Density-matrix bounds for nitryl fluoride (NO₂F) as the N–F bond stretches, (10e, 9o)

The model geometry is planar C2v, with these bond lengths in Å: N–F 1.43; each N–O 1.17. Angle: O1–N–O2 135°. From there N–F is set to r = 1.2, 1.43, 1.7, 2.1, 2.4, 2.9 and 3.6 Å, the pieces moving rigidly. At each point H is the Coulomb Hamiltonian of 10 electrons in the 9 natural orbitals of a ¹A₁ CASSCF/cc-pVDZ solution, with 11 inner orbitals (6 a₁, 1 b₁, 4 b₂) kept full. This finite model is defined by its integrals in double precision, and its lower bounds say nothing about the continuum.

Orbitals at 1.43 Å (C2v labels; main atomic weights):
1 (a₁): σ(N–O); O 2p 53%, N 2s 41%
2 (b₁): π(N–O); N 2p 55%, O 2p 44%
3 (b₂): σ(N–O); O 2p 59%, N 2p 39%
4 (a₁): σ(N–F); F 2p 63%, N 2p 28%
5 (a₂): nonbonding π; O 2p 99%
6 (b₁): π*(N–O); O 2p 54%, N 2p 44%
7 (a₁): σ*(N–F); F 2p 31%, N 2s 25%, N 2p 23%
8 (a₁): σ*(N–O); O 2p 35%, N 2p 26%, N 2s 21%
9 (b₂): σ*(N–O); N 2p 42%, O 2p 34%

E(r) is H's lowest singlet eigenvalue, in millihartree (mEh) from −303.428 hartree. The correlation energy will mean its depth below the restricted Hartree–Fock solution of H that is reached from Φ, the closed-shell determinant of these orbitals with most weight in that state. How do the lower bounds hold up along this path, and do MP2 or coupled cluster fall below them?

Energy bounds are rounded outwards (lower ones down, upper ones up), and MP2, CCSD and CCSD(T) energies towards E. The bounds' gaps, and the percentages that follow, come from the printed numbers.

⟨H⟩ is linear in the one- and two-electron density matrices (the moments), so its minimum under conditions that every state obeys is a lower bound, here certified in interval arithmetic. The minimizing moments are called the optimum. With annihilators a, occupations n = a†a and their total N, ⟨B†B⟩ ≥ 0 for any linear combination B of monomials aa (D), a†a† (Q) or a†a (G). For aaa (T1) or a†aa (T2), the three-electron terms cancel in ⟨B†B + BB†⟩ ≥ 0. The moments are spin-invariant, and obey the sum rules ⟨X(N − 10)⟩ = ⟨XS_z⟩ = 0 for X = 1 or a†a.

Full CI gives the trial state Ψ (¹A₁), which is numerically exact, so the gaps below are the lower bounds' own slack.
r | natural occupations | weight of Φ | correlation energy | E ≤
1.2 Å | 1.98 1.98 1.97 1.97 1.94 0.09 0.03 0.02 0.02 | 0.92 | 160 | −148.521
1.43 Å | 1.98 1.97 1.97 1.95 1.93 0.10 0.05 0.03 0.02 | 0.91 | 178 | −180.936
1.7 Å | 1.98 1.97 1.97 1.93 1.86 0.14 0.10 0.02 0.02 | 0.86 | 200 | −161.602
2.1 Å | 1.98 1.97 1.97 1.94 1.59 0.41 0.09 0.03 0.02 | 0.74 | 251 | −131.194
2.4 Å | 1.98 1.97 1.97 1.94 1.37 0.63 0.09 0.03 0.02 | 0.64 | 296 | −120.820
2.9 Å | 1.98 1.97 1.97 1.94 1.15 0.85 0.08 0.03 0.02 | 0.54 | 356 | −115.559
3.6 Å | 1.98 1.97 1.97 1.94 1.03 0.97 0.08 0.03 0.02 | 0.48 | 403 | −114.495

Lower bounds, with each gap as a share of the correlation energy:
r | DQ | DQG | DQG+T1 | DQG+T1+T2
1.2 Å | −760 (382%) | −170.3 (14%) | −156.09 (4.7%) | −149.330 (0.51%)
1.43 Å | −844 (373%) | −206.1 (14%) | −190.07 (5.1%) | −181.932 (0.56%)
1.7 Å | −820 (329%) | −188.8 (14%) | −172.37 (5.4%) | −162.757 (0.58%)
2.1 Å | −879 (298%) | −158.7 (11%) | −143.19 (4.8%) | −132.372 (0.47%)
2.4 Å | −948 (279%) | −147.9 (9.1%) | −133.08 (4.1%) | −121.985 (0.39%)
2.9 Å | −998 (248%) | −142.3 (7.5%) | −127.71 (3.4%) | −116.757 (0.34%)
3.6 Å | −1025 (226%) | −141.1 (6.6%) | −126.52 (3.0%) | −115.718 (0.30%)
mean seconds | 0.09 | 0.2 | 0.4 | 3.3

Next is the DQG optimum, uncertified. An eigenvalue is the least value of a condition's mean square over B with coefficients of norm 1 (– if above −10⁻⁵).
r | DQG gap | largest difference from Ψ's occupations | T1 eigenvalue | T2 eigenvalue | gap closed by T1
1.2 Å | 21.779 | 0.016 | −0.0063 | −0.0099 | 65%
1.43 Å | 25.164 | 0.016 | −0.0084 | −0.013 | 64%
1.7 Å | 27.198 | 0.026 | −0.010 | −0.017 | 60%
2.1 Å | 27.506 | 0.028 | −0.011 | −0.019 | 56%
2.4 Å | 27.08 | 0.025 | −0.011 | −0.019 | 55%
2.9 Å | 26.741 | 0.026 | −0.011 | −0.020 | 55%
3.6 Å | 26.605 | 0.026 | −0.011 | −0.019 | 55%

At 1.43 Å, Ψ has the leading weights |222220000⟩ 0.906, |222202000⟩ 0.027, |222020200⟩ 0.019 (digits are occupations of that point's natural orbitals, in order). The DQG optimum violates T1, for example on orbitals 1 [σ(N–O)], 4 [σ(N–F)], 7 [σ*(N–F)] and 8 [σ*(N–O)]. Take B₁ = a₈↑a₄↑a₁↓ and B₂ = a₇↑a₄↑a₁↓ (braces are anticommutators).
rounded mean of | Ψ | DQG
{B₁†, B₁} = n₁↓n₄↑n₈↑ + (1−n₁↓)(1−n₄↑)(1−n₈↑) = 1 − n₁↓ − n₄↑ − n₈↑ + n₁↓n₄↑ + n₁↓n₈↑ + n₄↑n₈↑ | 0.0080 | 0.0058
{B₂†, B₂} = n₁↓n₄↑n₇↑ + (1−n₁↓)(1−n₄↑)(1−n₇↑) | 0.0041 | 0.0047
{B₁†, B₂} = [n₁↓n₄↑ − (1−n₁↓)(1−n₄↑)]a†₈↑a₇↑ = −(1 − n₁↓ − n₄↑)a†₈↑a₇↑ | −0.0051 | −0.0079
In the last column the cross term's size exceeds the Cauchy–Schwarz limit √(0.0058×0.0047) = 0.0052. For B = B₁ + B₂, ⟨B†B + BB†⟩ = 0.0058 + 0.0047 − 2×0.0079 = −0.0053, against 0.0019 in Ψ. Alone, this 2×2 block gives E ≥ −205.8, closing 1.2% of the gap.

That optimum also violates T2, for example on orbitals 1 [σ(N–O)], 2 [π(N–O)], 7 [σ*(N–F)] and 8 [σ*(N–O)]. Take B₁ = a†₂↓a₇↓a₁↑ and B₂ = a†₂↓a₈↓a₁↑.
rounded mean of | Ψ | DQG
{B₁†, B₁} = n₁↑(1−n₂↓)n₇↓ + (1−n₁↑)n₂↓(1−n₇↓) = n₂↓ − n₁↑n₂↓ + n₁↑n₇↓ − n₂↓n₇↓ | 0.0067 | 0.0059
{B₂†, B₂} = n₁↑(1−n₂↓)n₈↓ + (1−n₁↑)n₂↓(1−n₈↓) | 0.0056 | 0.0002
{B₁†, B₂} = [n₁↑(1−n₂↓) − (1−n₁↑)n₂↓]a†₇↓a₈↓ = (n₁↑ − n₂↓)a†₇↓a₈↓ | 0.0002 | −0.0038
In the last column the cross term's size exceeds the Cauchy–Schwarz limit √(0.0059×0.0002) = 0.0011. For B = B₁ + 2B₂, ⟨B†B + BB†⟩ = 0.0059 + 4×0.0002 − 4×0.0038 = −0.0085, against 0.0299 in Ψ. Alone, this 2×2 block gains next to nothing.

At 2.1 Å, where the DQG gap is largest in mEh, Ψ has the leading weights |222220000⟩ 0.740, |222202000⟩ 0.191, |222020200⟩ 0.019. The DQG optimum violates T1, for example on orbitals 2 [π(N–O)], 4 [nonbonding π] and 7 [π*(N–O)]. Take B₁ = a₇↑a₂↓a₂↑ and B₂ = a₇↑a₄↓a₄↑.
rounded mean of | Ψ | DQG
{B₁†, B₁} = n₂↑n₂↓n₇↑ + (1−n₂↑)(1−n₂↓)(1−n₇↑) = 1 − n₂↑ − n₂↓ − n₇↑ + n₂↑n₂↓ + n₂↑n₇↑ + n₂↓n₇↑ | 0.0319 | 0.0278
{B₂†, B₂} = n₄↑n₄↓n₇↑ + (1−n₄↑)(1−n₄↓)(1−n₇↑) | 0.0125 | 0.0023
{B₁†, B₂} = [n₇↑ + (1−n₇↑)]a†₂↑a†₂↓a₄↓a₄↑ = a†₂↑a†₂↓a₄↓a₄↑ | 0.0117 | 0.0134
In the last column the cross term's size exceeds the Cauchy–Schwarz limit √(0.0278×0.0023) = 0.0080. For B = B₁ − 2B₂, ⟨B†B + BB†⟩ = 0.0278 + 4×0.0023 − 4×0.0134 = −0.0166, against 0.0351 in Ψ. Alone, this 2×2 block gains next to nothing.

That optimum also violates T2, for example on orbitals 4 [nonbonding π], 6 [σ*(N–F)] and 7 [π*(N–O)]. For B = a†₆↓a₇↑a₄↑, {B†, B} = n₄↑(1−n₆↓)n₇↑ + (1−n₄↑)n₆↓(1−n₇↑) = n₆↓ − n₄↑n₆↓ + n₄↑n₇↑ − n₆↓n₇↑ has the mean 0.010 in Ψ, but −0.004 in that optimum. Alone, this inequality gains next to nothing.

At 3.6 Å, Ψ has the leading weights |222220000⟩ 0.483, |222202000⟩ 0.452, |222020200⟩ 0.011. The DQG optimum violates T1, for example on orbitals 2 [π(N–O)], 4 [nonbonding π] and 7 [π*(N–O)]. Take B₁ = a₇↑a₂↓a₂↑ and B₂ = a₇↑a₄↓a₄↑.
rounded mean of | Ψ | DQG
{B₁†, B₁} = n₂↑n₂↓n₇↑ + (1−n₂↑)(1−n₂↓)(1−n₇↑) = 1 − n₂↑ − n₂↓ − n₇↑ + n₂↑n₂↓ + n₂↑n₇↑ + n₂↓n₇↑ | 0.029 | 0.025
{B₂†, B₂} = n₄↑n₄↓n₇↑ + (1−n₄↑)(1−n₄↓)(1−n₇↑) | 0.012 | 0.002
{B₁†, B₂} = [n₇↑ + (1−n₇↑)]a†₂↑a†₂↓a₄↓a₄↑ = a†₂↑a†₂↓a₄↓a₄↑ | 0.011 | 0.012
In the last column the cross term's size exceeds the Cauchy–Schwarz limit √(0.025×0.002) = 0.007. For B = B₁ − 2B₂, ⟨B†B + BB†⟩ = 0.025 + 4×0.002 − 4×0.012 = −0.015, against 0.033 in Ψ. Alone, this 2×2 block gains next to nothing.

MP2, CCSD (iterated from the CISD amplitudes) and CCSD(T) are floating-point values for the same H, on the restricted Hartree–Fock solution that Φ relaxes to. A value below a lower bound is marked with the first rung that shows it. A ? means that the printed bounds do not decide. Unmarked values lie above E.
r | HOMO–LUMO gap (hartree) | MP2 | CCSD | CCSD(T)
1.2 Å | 0.68 | −123.9 | −144.3 | −147.50
1.43 Å | 0.67 | −149.8 | −176.0 | −179.81
1.7 Å | 0.64 | −116.9 | −155.5 | −160.44
2.1 Å | 0.44 | −57.2 | −123.6 | −130.90
2.4 Å | 0.33 | −29.6 | −112.1 | −121.97 ?
2.9 Å | 0.23 | −25.4 | −105.4 | −119.4 < DQG+T1+T2
3.6 Å | 0.16 | −78.1 | −103.5 | −120.6 < DQG+T1+T2
CCSD(T) is below this H's exact energy at 2.9 Å and 3.6 Å, at 3.6 Å by at least −115.718 − (−120.6) = 4.882 mEh (1.2% of the correlation energy).

One point's lower bound and another's upper bound enclose E(3.6 Å) − E(1.43 Å), which the trial energies put at 66.441.
conditions | at least | at most | width over that
DQG | −141.1 − (−180.936) = 39.836 | −114.495 − (−206.1) = 91.605 | 78%
DQG+T1 | −126.52 − (−180.936) = 54.416 | −114.495 − (−190.07) = 75.575 | 32%
DQG+T1+T2 | −115.718 − (−180.936) = 65.218 | −114.495 − (−181.932) = 67.437 | 3.3%
DQG+T1 proves that 1.43 Å is the lowest of these points in this orbital space, whereas DQG cannot rule out 1.7 Å.